Testing a local energy checked on a grid for a Coulomb potential with a 1/r³ core in three dimensions

(a) A particle in three dimensions has H = −∇² + V with V = 4/r³ − 12/r (ħ²/2m = 1). E₀ is its lowest energy with angular momentum ℓ = 2. Writing ψ = r²Yf(r), with Y a spherical harmonic, makes f a radial function in 7 dimensions, with ∇²f = f″ + 6f′/r and weight r⁶. Let C be the least value of Hξ/ξ at r = 1/2, 1, 3/2 and 2, where ξ > 0 stands for f and has −ξ′/ξ = 8/3 − 2/r. Prove or refute the claim E₀ ≥ C.
(b) As in (a), with V = 9/r³ − 12/r and −ξ′/ξ = 7/2 − 7/(2r).

Bounds are rounded outwards (lower ones down, upper ones up), and in the proof C is rounded towards E₀. Gaps and percentages come from the rounded numbers as printed.

(a) The local energy is 4/r³ − 12/r + (16/r − 10/r²) − (64/9 − 32/(3r) + 4/r²) = −64/9 + 44/(3r) − 14/r² + 4/r³, with the values
  r = 1/2: −64/9 + 88/3 − 56 + 32 = −16/9
  r = 1: −64/9 + 44/3 − 14 + 4 = −22/9
  r = 3/2: −64/9 + 88/9 − 56/9 + 32/27 = −64/27
  r = 2: −64/9 + 22/3 − 7/2 + 1/2 = −25/9
so C = −25/9 > −2.778. But at r = 11 it is −64/9 + 4/3 − 14/121 + 4/1331 = −70562/11979, which is lower, so Barta's inequality with ξ does not give C.

Take f = φ = r^(3/2) e^(−2r), so that f′/φ = 3/(2r) − 2. Averaging over the normalized φ², ⟨rⁿ⁺¹⟩/⟨rⁿ⟩ = (n + 10)/4, so ⟨1/r³⟩ = 8/63, ⟨1/r²⟩ = 2/9 and ⟨1/r⟩ = 4/9. Then
  kinetic = ⟨4 − 6/r + 9/(4r²)⟩ = 4 − 8/3 + 1/2 = 11/6
  potential = ⟨−12/r + 4/r³⟩ = −16/3 + 32/63 = −304/63
and E₀ ≤ 11/6 − 304/63 = −377/126 < −2.992. That is less than C, so the claim is false.

A valid lower bound. For real W(r), integrating ‖f′ + Wf‖² by parts gives H = A†A + U, with A = d/dr + W and U = V + div W − W², where div W = W′ + 6W/r (it is enough to treat f that vanish near r = 0). As A†A ≥ 0, E₀ ≥ inf U, and a number lies under U if the difference can be written with no negative term. With W = b + a/r, U = −b² + (−2ab + 6b − 12)/r + (5a − a²)/r² + 4/r³, and inf U is largest near a = −0.751 and b = 1.76. For W = 7/4 − 3/(4r),
  div W = 21/(2r) − 15/(4r²) and W² = 49/16 − 21/(8r) + 9/(16r²)
  U = −49/16 + 9/(8r) − 69/(16r²) + 4/r³
  r³(U + 37/12) = r³/48 + 9r²/8 − 69r/16 + 4 = (r − 5/3)²(r/48 + 8/99) + (49/44)(r − 116/63)² ≥ 0
so E₀ ≥ −37/12 > −3.084.

So −3.084 ≤ E₀ ≤ −2.992, a gap of 3.1% of the binding energy. Numerically (uncertified) E₀ ≈ −2.9966. On the same scale the lower bound misses it by 2.9%, and the upper by 0.15%. C ≈ −2.7778 lies above the numerical E₀ by 7.3% of that scale.

(b) The local energy is 9/r³ − 12/r + (21/r − 35/(2r²)) − (49/4 − 49/(2r) + 49/(4r²)) = −49/4 + 67/(2r) − 119/(4r²) + 9/r³, with the values
  r = 1/2: −49/4 + 67 − 119 + 72 = 31/4
  r = 1: −49/4 + 67/2 − 119/4 + 9 = 1/2
  r = 3/2: −49/4 + 67/3 − 119/9 + 8/3 = −17/36
  r = 2: −49/4 + 67/4 − 119/16 + 9/8 = −29/16
so C = −29/16 > −1.813. But at r = 5 it is −49/4 + 67/10 − 119/100 + 9/125 = −1667/250, which is lower, so Barta's inequality with ξ does not give C.

Take f = φ = r^(5/2) e^(−2r), so that f′/φ = 5/(2r) − 2. Averaging over the normalized φ², ⟨rⁿ⁺¹⟩/⟨rⁿ⟩ = (n + 12)/4, so ⟨1/r³⟩ = 32/495, ⟨1/r²⟩ = 8/55 and ⟨1/r⟩ = 4/11. Then
  kinetic = ⟨4 − 10/r + 25/(4r²)⟩ = 4 − 40/11 + 10/11 = 14/11
  potential = ⟨−12/r + 9/r³⟩ = −48/11 + 32/55 = −208/55
and E₀ ≤ 14/11 − 208/55 = −138/55 < −2.509. That is less than C, so the claim is false.

A valid lower bound. With W = b + a/r, U = −b² + (−2ab + 6b − 12)/r + (5a − a²)/r² + 9/r³, and inf U is largest near a = −1.24 and b = 1.61. For W = 8/5 − 6/(5r),
  div W = 48/(5r) − 6/r² and W² = 64/25 − 96/(25r) + 36/(25r²)
  U = −64/25 + 36/(25r) − 186/(25r²) + 9/r³
  r³(U + 638/245) = 54r³/1225 + 36r²/25 − 186r/25 + 9 = (r − 7/3)²(54r/1225 + 288/175) + 1/25 ≥ 0
so E₀ ≥ −638/245 > −2.605.

So −2.605 ≤ E₀ ≤ −2.509, a gap of 3.8% of the binding energy. Numerically (uncertified) E₀ ≈ −2.5153. On the same scale the lower bound misses it by 3.6%, and the upper by 0.25%. C = −1.8125 lies above the numerical E₀ by 28% of that scale.